A particle in a wavy disc with the harmonic 4

A hard wall follows (0.8ρ cos t, ρ sin t), with ρ = 1 − 0.05 cos 4t. Bound the lowest eigenvalue λ of the continuum −∇² inside.

Bounds, including those on the sums u and v, are rounded outwards (lower ones down, upper ones up). Percentages come from the printed bounds.

The area is 0.801π, so Faber–Krahn gives λ ≥ 7.219. In polar coordinates, these two sums solve −∇²ψ = k²ψ exactly, for k = 2.71 and 2.76:

u = J₀(2.71r) − 0.39 J₂(2.71r) cos 2θ − 0.89 J₄(2.71r) cos 4θ − 0.29 J₆(2.71r) cos 6θ
v = J₀(2.76r) − 0.37 J₂(2.76r) cos 2θ − 0.84 J₄(2.76r) cos 4θ − 0.4 J₆(2.76r) cos 6θ

Along the part of the wall that symmetry doesn't repeat, with each term rounded to three decimals and left out if that gives zero:

t | r, θ | u on the wall | v on the wall
0° | 0.760, 0.0° | 0.190 − 0.143 − 0.034 = 0.013 | 0.168 − 0.138 − 0.034 − 0.001 = −0.005
7.5° | 0.769, 9.3° | 0.176 − 0.137 − 0.028 = 0.011 | 0.154 − 0.133 − 0.028 = −0.007
15° | 0.795, 18.5° | 0.136 − 0.120 − 0.011 = 0.005 | 0.114 − 0.116 − 0.011 = −0.013
22.5° | 0.832, 27.4° | 0.080 − 0.091 + 0.015 + 0.001 = 0.005 | 0.057 − 0.088 + 0.016 + 0.001 = −0.014
30° | 0.876, 35.8° | 0.016 − 0.052 + 0.044 + 0.001 = 0.009 | −0.006 − 0.051 + 0.044 + 0.001 = −0.012
37.5° | 0.918, 43.8° | −0.042 − 0.007 + 0.064 = 0.015 | −0.064 − 0.007 + 0.064 = −0.007
45° | 0.951, 51.3° | −0.086 + 0.039 + 0.066 − 0.001 = 0.018 | −0.108 + 0.038 + 0.066 − 0.001 = −0.005
52.5° | 0.971, 58.5° | −0.112 + 0.082 + 0.046 − 0.002 = 0.014 | −0.134 + 0.078 + 0.046 − 0.002 = −0.012
60° | 0.978, 65.2° | −0.120 + 0.117 + 0.013 − 0.001 = 0.009 | −0.142 + 0.113 + 0.013 − 0.002 = −0.018
67.5° | 0.973, 71.7° | −0.114 + 0.145 − 0.022 − 0.001 = 0.008 | −0.136 + 0.139 − 0.023 − 0.001 = −0.021
75° | 0.963, 77.9° | −0.102 + 0.164 − 0.050 = 0.012 | −0.124 + 0.157 − 0.050 + 0.001 = −0.016
82.5° | 0.954, 84.0° | −0.090 + 0.174 − 0.067 + 0.001 = 0.018 | −0.112 + 0.167 − 0.067 + 0.002 = −0.010
90° | 0.950, 90.0° | −0.085 + 0.178 − 0.072 + 0.001 = 0.022 | −0.107 + 0.171 − 0.073 + 0.002 = −0.007

A fine grid with a bound on the second derivative proves u ≥ 0.0042 and v ≤ −0.0049 on the whole wall. As v(0) = 1, a nodal domain of v lies inside, so λ ≤ 2.76² = 7.6176. If u were negative somewhere inside, that nodal domain would have the level 2.71², and so by Faber–Krahn an area of at least 0.7874π. For r ≤ 0.15, |Jₘ(x)| ≤ (x/2)ᵐ/m! gives u ≥ J₀(0.4065) − 0.009 > 0. The remaining area 0.7785π is too small. So u is positive, and by Barta λ ≥ 2.71² = 7.3441. Linear programs for the coefficients, which must leave a margin for the gaps in the grid, give:

highest order | lower | upper | gap/upper | time
0 | 6.0 | 10.1 | 41% | 0.2 s
2 | 6.78 | 8.19 | 17% | 0.2 s
4 | 7.40 | 7.56 | 2.1% | 0.3 s
8 | 7.467 | 7.491 | 0.32% | 0.4 s
14 | 7.4768 | 7.4818 | 0.067% | 0.5 s
22 | 7.47894 | 7.47965 | 0.0095% | 0.9 s

The best lower bound, 7.47894, beats Faber–Krahn by 3.6%.